Effective mass along ∇z from the ground state's density, in a hexagonal lattice with space group P6/mmm

In the infinite continuum, H = −∇² + (∇²√ρ)/√ρ has ground state √ρ, where

ρ = 1 + 0.4 C₁ − 0.35 C₂
C₁ = cos 2z
C₂ = [cos x + cos y + cos(x − y)] cos z

The coordinates are the phases of the reciprocal basis vectors, in which ∇² = ∂x² + ∂x∂y + ∂y² + 0.25∂z². For small k along ∇z the lowest band is φ|k|². Bound φ = m/m*, which is also a mean-field condensate's superfluid fraction at this density.

Bounds are rounded outwards (lower ones down, upper ones up). Percentages come from the printed numbers.

For periodic u, the state √ρ exp(iκ(z + u)) has energy κ²J, where J = ⟨ρ|∇(z + u)|²⟩ is a mean over the cell. The best u is exact to order κ², so φ = min J/0.25. Subdivision and a term-by-term estimate prove 0.25 ≤ ρ ≤ 2.45, so φ ≥ 0.25. By Cauchy–Schwarz, any conserved current also gives a lower bound. A uniform one gives φ ≥ 1/⟨1/ρ⟩ ≥ 0.84, and straight streamlines (Leggett) the mean of each line's harmonic mean, φ ≥ 0.85. At fixed z, ρ averages to 1 + 0.4 cos 2z, so the best u(z) gives the harmonic mean of that, φ ≤ 0.92.

Any u has a residual r = ∇·ρ∇(z + u), and correcting it would lower J by exactly ⟨r (−∇·ρ∇)⁻¹ r⟩. Replacing ρ there by its extremes puts the minimum between J − R/0.25 and J − R/2.45, where R = ⟨r (−∇²)⁻¹ r⟩. These seven waves are needed, with −∇²f = tf:

wave | t | mean square
f₁ = sin 2z | 1 | 1/2
f₂ = [cos x + cos y + cos(x − y)] sin z | 1.25 | 3/4
f₃ = [cos x + cos y + cos(x − y)] sin 2z | 2 | 3/4
f₄ = [cos x + cos y + cos(x − y)] sin 3z | 3.25 | 3/4
f₅ = [cos(2x − y) + cos(x − 2y) + cos(x + y)] sin 2z | 4 | 3/4
f₆ = sin 4z | 4 | 1/2
f₇ = [cos 2x + cos 2y + cos(2x − 2y)] sin 2z | 5 | 3/4

∇z·∇C₁ = −0.5 f₁ and ∇z·∇C₂ = −0.25 f₂. So u = 0 has r = −0.2 f₁ + 0.0875 f₂ and R = 0.2²×(1/2)/1 + 0.0875²×(3/4)/1.25 ≈ 0.02459, giving 0.60 ≤ φ ≤ 0.96, which gains nothing from below. Next vary u in f₁ and f₂.

−∇·(C₁∇f₁) = f₆
−∇·(C₂∇f₁) = (1/4) f₂ + (3/4) f₄
−∇·(C₁∇f₂) = −(3/8) f₂ + (7/8) f₄
−∇·(C₂∇f₂) = (3/8) f₁ + (1/2) f₃ + f₅ + (5/8) f₇

With coefficients c₁ and c₂, J = 0.25 + 0.2 c₁ − 0.13125 c₂ + 0.5 c₁² − 0.13125 c₁c₂ + 0.825 c₂². Near its minimum, u = −0.19 f₁ + 0.06 f₂ has J ≈ 0.2266 and
r = −0.002125 f₁ + 0.004875 f₂ + 0.0105 f₃ − 0.070875 f₄ + 0.021 f₅ + 0.076 f₆ + 0.013125 f₇.
Then R ≈ 0.00205 (its largest parts being 57% from f₄, 35% from f₆ and 4.0% from f₅), so 0.873 ≤ φ ≤ 0.904. The best u has the symmetry of ∇z·∇ρ, and all such waves up to a cutoff give:

symmetrized waves in u | J/0.25 ≤ | φ ≥ | φ ≤ | width/(1 − φ) | time
3 with t ≤ 1.25 | 0.907 | 0.872 | 0.904 | 31% | 1 ms
7 with t ≤ 3.25 | 0.9013 | 0.8908 | 0.9003 | 9.3% | 2 ms
16 with t ≤ 7 | 0.8988 | 0.8966 | 0.8986 | 2.0% | 9 ms
38 with t ≤ 13.25 | 0.898175 | 0.898120 | 0.898170 | 0.049% | 1 ms
85 with t ≤ 26 | 0.8981614 | 0.8981596 | 0.8981613 | 0.0017% | 10 ms

So 1.1133857 ≤ m*/m ≤ 1.1133879. Second order in ρ − 1 gives 1 − 0.02459/0.25, which is provably too high, by about 3.4% of 1 − φ. Along ∇x, φ lies in [0.964, 0.965], so that direction is lighter.

Changing the modulation gives:

ρ | second order | certified φ
1 + 0.2 C₁ − 0.175 C₂ | 0.975 | [0.975, 0.976]
1 − 0.2 C₁ + 0.175 C₂ | 0.975 | [0.973, 0.974]
1 + 0.4 C₁ | 0.920 | [0.916, 0.917]